Cutting a C₂₂H₁₆ dication with four hexagons into fragments: lower bounds in the Hubbard model

The neutral parent is C₂₂H₁₆, with the SMILES C=Cc1cc2cccc(C=C)c2c2c1ccc1ccccc12. Its 22 carbons, numbered in that order, have one π orbital each, and the 25 bonds are 1–2–…–11, 12–13–…–22, 3–14, 5–12, 9–12, 13–22 and 17–22. The Hamiltonian is H = −t Σ hᵢⱼ + U Σ nᵢ↑nᵢ↓, where hᵢⱼ = Σσ (c†ᵢσ cⱼσ + h.c.) hops along a bond. Here t = 1 and U = 3, so energies are in units of t.

We bound E₀, the lowest energy of this finite lattice model with 20 π electrons, using interacting pieces of at most six atoms.

Bounds are rounded outwards (lower ones down, upper ones up, after a tiny safety margin that can shift even round values), unless marked “about”. Gaps and percentages come from the printed numbers.

From above, the best determinant found, which breaks spin symmetry with |n↑ − n↓| up to 0.74, gives −16.041 and a matrix-product state of bond dimension 300 gives E₀ ≤ −18.565, with a hopping energy of −26.1. For a lower bound, put xᵢ = nᵢ − 1 and qᵢ = xᵢ²/2. Since Σxᵢ = −2, the on-site terms equal 3Σqᵢ − 3, and any multiple μ(Σxᵢ + 2) can be subtracted. If H is cut into pieces, E₀ is at least the sum of their lowest eigenvalues, each taken over all electron numbers N and spins S (Anderson's bound).

Start with the bonds. Each term is shared equally among those of the 25 pieces that contain it. Here μ = −2.4, which leaves a constant of 1.8. Like pieces share a row.

piece | how many | N, S | energy ≥
−h₁₂ + 3q₁ + 1.5q₂ + 2.4x₁ + 1.2x₂ | 2 | 1, 1/2 | −1.701
−h₂₃ + 1.5q₂ + q₃ + 1.2x₂ + 0.8x₃ | 10 | 2, 0 | −1.492
−h₃,₁₄ + q₃ + q₁₄ + 0.8(x₃ + x₁₄) | 7 | 2, 0 | −1.562
−h₆₇ + 1.5(q₆ + q₇) + 1.2(x₆ + x₇) | 6 | 1, 1/2 | −1.451

So E₀ ≥ 1.8 − 2×1.701 − 10×1.492 − 7×1.562 − 6×1.451 = −36.162. The pieces' ground states disagree: ⟨q₆⟩ is 0.181 in {5, 6} but 0.250 in {6, 7} (the trial state has 0.159). Moving a little of a term to the piece where it contributes the higher energy raises the sum.

The next table tunes the shares, then adds a free-electron piece that spans the whole graph (its minimum is −Σ|one-electron levels|), and then lets overlapping pieces trade terms Sᵢ·Sⱼ, xᵢxⱼ and longer hops that cancel in the sum. Each entry has its own tuned μ. A piece that lies inside a larger one is dropped. A linking piece is a bond that those rings miss, with its neighbours if that makes at most six.

pieces | how many | atoms in each | equal | tuned | free piece | trades | gap/hopping energy | seconds
bonds | 25 | 2 | −35.79 | −35.41 | −25.91 | −25.91 | 28% | 5.7
stars (an atom and its neighbours) | 20 | 3–4 | −23.50 | −22.09 | −22.03 | −21.52 | 11% | 11
connected triples | 36 | 3 | −26.13 | −24.95 | −23.24 | −22.61 | 15% | 19
hexagons with linking pieces | 6 | 5–6 | −22.33 | −21.73 | −21.15 | −20.75 | 8.4% | 25
connected sets of four | 62 | 4 | −25.89 | −21.66 | −21.62 | −21.01 | 9.4% | 160
bonds with all their neighbours | 23 | 4–6 | −23.58 | −21.19 | −21.17 | −20.32 | 6.7% | 140

For the bonds with all their neighbours, the three steps remove 48%, 0.4% and 17% of the equal shares' gap. Without the free piece, the tuned bonds do worse than simply dropping U, which gives about −29.13.

Here is a whole certificate on the hexagons with linking pieces, with the shares from the column “free piece” rounded. Here μ = −1.05, which leaves a constant of −0.9. A piece's slack is its mean in the trial state less its bound.

piece | copies | N, S | energy ≥ | slack
−0.95h₁₂ − 0.9h₂₃ − 0.45(h₃₄ + h₃,₁₄) + 3(q₁ + q₂) + 2.25q₃ + 0.65(q₄ + q₁₄) + 1.05(x₁ + x₂) + 0.6x₃ + 0.15x₄ + 0.1x₁₄ | 1 | 4, 0 | −2.034 | 0.215
−0.4h₃₄ − 0.3h₃,₁₄ − 0.6h₄₅ − 0.35(h₅,₁₂ + h₁₂,₁₃) − 0.2h₁₃,₁₄ + 0.75q₃ + 2.35q₄ + 1.5q₅ + 1.15q₁₂ + 1.35q₁₃ + 0.7q₁₄ + 0.35x₃ + 0.85x₄ + 0.45(x₅ + x₁₂ + x₁₃) + 0.25x₁₄ | 1 | 5, 1/2 | −1.556 | 0.453
−0.65h₅₆ − 0.35(h₅,₁₂ + h₉,₁₂) − 0.95(h₆₇ + h₇₈) − 0.45h₈₉ + 1.5q₅ + 3(q₆ + q₇) + 2.4q₈ + 0.9q₉ + 1.15q₁₂ + 0.5x₅ + 1.05x₆ + x₇ + 0.9x₈ + 0.45x₉ + 0.35x₁₂ | 1 | 5, 1/2 | −2.707 | 0.288
−0.45(h₈₉ + h₉,₁₂) − 0.95h₉,₁₀ − h₁₀,₁₁ + 0.6q₈ + 2.1q₉ + 3(q₁₀ + q₁₁) + 0.7q₁₂ + 0.1(x₈ + x₁₂) + 0.55x₉ + 1.05(x₁₀ + x₁₁) | 1 | 5, 1/2 | −2.164 | 0.208
−0.35(h₁₃,₁₄ + h₁₃,₂₂) − 0.75h₁₄,₁₅ − 0.9h₁₅,₁₆ − 0.7h₁₆,₁₇ − 0.3h₁₇,₂₂ + 1.65(q₁₃ + q₁₄) + 3(q₁₅ + q₁₆) + 1.4q₁₇ + 0.95q₂₂ + 0.45x₁₃ + 0.6x₁₄ + x₁₅ + x₁₆ + 0.5x₁₇ + 0.4x₂₂ | 1 | 6, 0 | −2.338 | 0.460
−0.75(h₁₇,₁₈ + h₂₁,₂₂) − 0.4h₁₇,₂₂ − 0.95(h₁₈,₁₉ + h₂₀,₂₁) − h₁₉,₂₀ + 1.6q₁₇ + 3(q₁₈ + q₁₉ + q₂₀ + q₂₁) + 2.05q₂₂ + 0.5x₁₇ + x₁₈ + x₂₁ + 1.05(x₁₉ + x₂₀) + 0.6x₂₂ | 1 | 5, 1/2 | −3.449 | 0.298
−0.05(h₁₂ + h₆₇ + h₇₈ + h₉,₁₀ + h₁₈,₁₉ + h₂₀,₂₁) − 0.1(h₂₃ + h₈₉ + h₁₅,₁₆) − 0.15h₃₄ − 0.25(h₃,₁₄ + h₁₄,₁₅ + h₁₇,₁₈ + h₂₁,₂₂) − 0.4h₄₅ − 0.35h₅₆ − 0.3(h₅,₁₂ + h₁₆,₁₇ + h₁₇,₂₂) − 0.2h₉,₁₂ − 0.65(h₁₂,₁₃ + h₁₃,₂₂) − 0.45h₁₃,₁₄ + 0.1(x₃ + x₅ + x₁₄) + 0.05(x₄ + x₇ + x₈ + x₉ + x₁₅ + x₁₆ + x₁₇ + x₁₈ + x₂₁ + x₂₂) + 0.15(x₁₂ + x₁₃) | 1 | free | −6.095 | 0.756

So E₀ ≥ −0.9 − 2.034 − 1.556 − 2.707 − 2.164 − 2.338 − 3.449 − 6.095 = −21.243. The slacks add up to 2.678, which is this certificate's gap, and 28% of that lies in the free piece. The best entry in the table of all the cuts gives −20.32 ≤ E₀ ≤ −18.565.